Ground-space overlaps and the gap of a qutrit chain with a matrix-product ground state

On an infinite chain with the states |0⟩, |1⟩, |2⟩, Ω has amplitudes ⋯A(s₁)A(s₂)⋯, where
A(0) = [[1,0,0], [0,1,0], [0,0,−2]]
A(1) = [[0,2,0], [0,0,−2], [0,0,0]]
A(2) = [[0,0,0], [1,0,0], [0,2,0]]
In H = Σhᵢ, each h projects 3 adjacent sites on the kernel of their density matrix in Ω. Bound the bulk gap Δ.

All bounds are rounded outwards (lower ones down, upper ones up). Percentages come from the printed bounds.

The entries of A(s₁)A(s₂)A(s₃) give the 3-site states that occur in Ω:
(1,1): |000⟩ + 2|012⟩ + 2|102⟩ + 2|120⟩
(1,2): 2|001⟩ + 2|010⟩ + 2|100⟩ − 8|112⟩ + 4|121⟩
(1,3): −4|011⟩ − 4|101⟩ + 8|110⟩
(2,1): |002⟩ + |020⟩ − 4|122⟩ + |200⟩ + 2|212⟩
(2,2): |000⟩ − 4|012⟩ + 2|021⟩ + 8|102⟩ − 4|120⟩ + 2|201⟩ + 2|210⟩
(2,3): −2|001⟩ + 4|010⟩ − 8|100⟩ + 8|121⟩ − 4|211⟩
(3,1): −4|022⟩ + 2|202⟩ + 2|220⟩
(3,2): 8|002⟩ − 4|020⟩ + 2|200⟩ − 8|212⟩ + 4|221⟩
(3,3): −8|000⟩ + 8|021⟩ − 4|201⟩ + 8|210⟩
They span 9 of 27 dimensions. Products of length 2 span all 3×3 matrices and 3 sites have exactly 9 zero-energy states. So on any longer stretch those differ only by their end indices, and Ω is the infinite chain's only one.

Lower bounds. Let εₘ be the least nonzero level of m consecutive terms with open ends. Terms more than 2 apart commute, so their products are ≥ 0, and ‖h‖ ≤ 1. Squaring the block and adding its translates, as Knabe did, then gives Δ ≥ (mεₘ − 2²)/(m − 2), which no length below makes positive. A semidefinite program also finds a γ for which H² − γH splits into positive m-term pieces and positive distant products, so Δ ≥ γ.
m | largest matrix | εₘ ≥ | unknowns in the program | γ | seconds
3 | 51 | 0.6648 | 458 | 0.771 | 0.2
4 | 141 | 0.6903 | – | not run | 0.05
5 | 393 | 0.7415 | – | not run | 0.3

The transfer map E(X) = ΣA(s)XA(s)ᵀ is [[1,4,0], [1,1,4], [0,4,4]] on X₁₁,X₂₂,X₃₃, [[1,−4], [2,−2]] on X₁₂,X₂₃ (likewise transposed) and −2 on X₁₃ (likewise transposed). From (x + 2)²(x − 7)(x² + x − 4)(x² + x + 6)² = 0 its top eigenvalue is λ = 7, with left eigenvector L = diag(1, 6, 8) and right R = diag(2, 3, 4). The next in modulus is −2.562, so the correlation length is 0.995.

Inner products of n-site ground states are entries of Eⁿ, here block by block:
E²: [[5,8,16], [2,21,20], [4,20,32]]; [[−7,4], [−2,−4]]; 4
E³: [[13,92,96], [23,109,164], [24,164,208]]; [[1,20], [−10,16]]; −8
They fix δ = ‖G_XY G_YZ − G_XYZ‖, where G projects on the zero-energy states of adjacent stretches X, Y, Z. Following Fannes, Nachtergaele and Werner, cover the chain by blocks XY of m terms, s = |X| = |Z| sites apart. Each is at least εₘ(1 − G), and those projectors add up to an operator with gap at least 1 − 2δ. Averaging over the s placements gives Δ ≥ (s/m)εₘ(1 − 2δ):
3+2+3 sites: δ ≤ 0.188, Δ ≥ (3/3)·0.6648·0.624 ≥ 0.414
3+3+3 sites: δ ≤ 0.0866, Δ ≥ (3/4)·0.6903·0.8268 ≥ 0.428
4+3+4 sites: δ ≤ 0.0807, Δ ≥ (4/5)·0.7415·0.8386 ≥ 0.497
Nachtergaele's martingale method instead sorts an excitation by the leftmost site Z at which it leaves the ground space. If YZ has n sites and m terms, X is infinite and δ√n < 1, then Δ ≥ εₘ(1 − δ√n)²/m:
∞+4+1 sites: δ ≤ 0.0473, δ√5 ≤ 0.106, Δ ≥ 0.6648·0.894²/3 ≥ 0.177
∞+5+1 sites: δ ≤ 0.0115, δ√6 ≤ 0.029, Δ ≥ 0.6903·0.971²/4 ≥ 0.162
∞+6+1 sites: δ ≤ 0.00599, δ√7 ≤ 0.016, Δ ≥ 0.7415·0.984²/5 ≥ 0.143

One site has density matrix [[37,0,0], [0,27,0], [0,0,27]]/91. A single mode Σₓe^(ikx)(Oₓ − ⟨O⟩)Ω is orthogonal to Ω, so Δ is at most its energy f/S, where f and S are the Fourier sums over all x of ⟨O₀†HOₓ⟩ and of the connected Cₓ = ⟨O₀†Oₓ⟩. Cₓ and S come from unrounded values. Leaving out each O that repeats a bound:
O | ⟨O⟩ | C₀, C₁, C₂ | f | k | S | Δ ≤
|0⟩⟨0| | 37/91 | 0.241, 360/8281, −0.00497 | 0.5401 + 0.1895 cos k − 0.04225 cos 2k | 0 | 0.3255 | 2.12
|0⟩⟨1| | 0 | 27/91, −45/637, 31/4459 | 0.611 − 0.204 cos k + 0.0526 cos 2k | 2π/3 | 0.379 | 1.82
|1⟩⟨0| | 0 | 37/91, −45/637, 31/4459 | 0.729 − 0.0769 cos k + 0.0574 cos 2k | 2π/3 | 0.489 | 1.52
|1⟩⟨1| | 27/91 | 0.209, −521/8281, 0.00436 | 0.4066 − 0.2136 cos k − 0.02112 cos 2k | π | 0.3590 | 1.67
|1⟩⟨2| | 0 | 27/91, −36/637, 72/4459 | 0.576 − 0.0850 cos k − 0.00652 cos 2k | π | 207/455 | 1.44
Optimizing a plane wave of one tensor that replaces the A's on 1, 2, 3, 4 sites (18, 54, 162, 486 parameters, 1 s) gives Δ ≤ 0.909, 0.902, 0.898, 0.897 at k = 7π/12.

So 0.771 ≤ Δ ≤ 0.897, a width of 14% of the upper bound. Overlapping blocks reach 55% of the upper bound, and the martingale method 20%.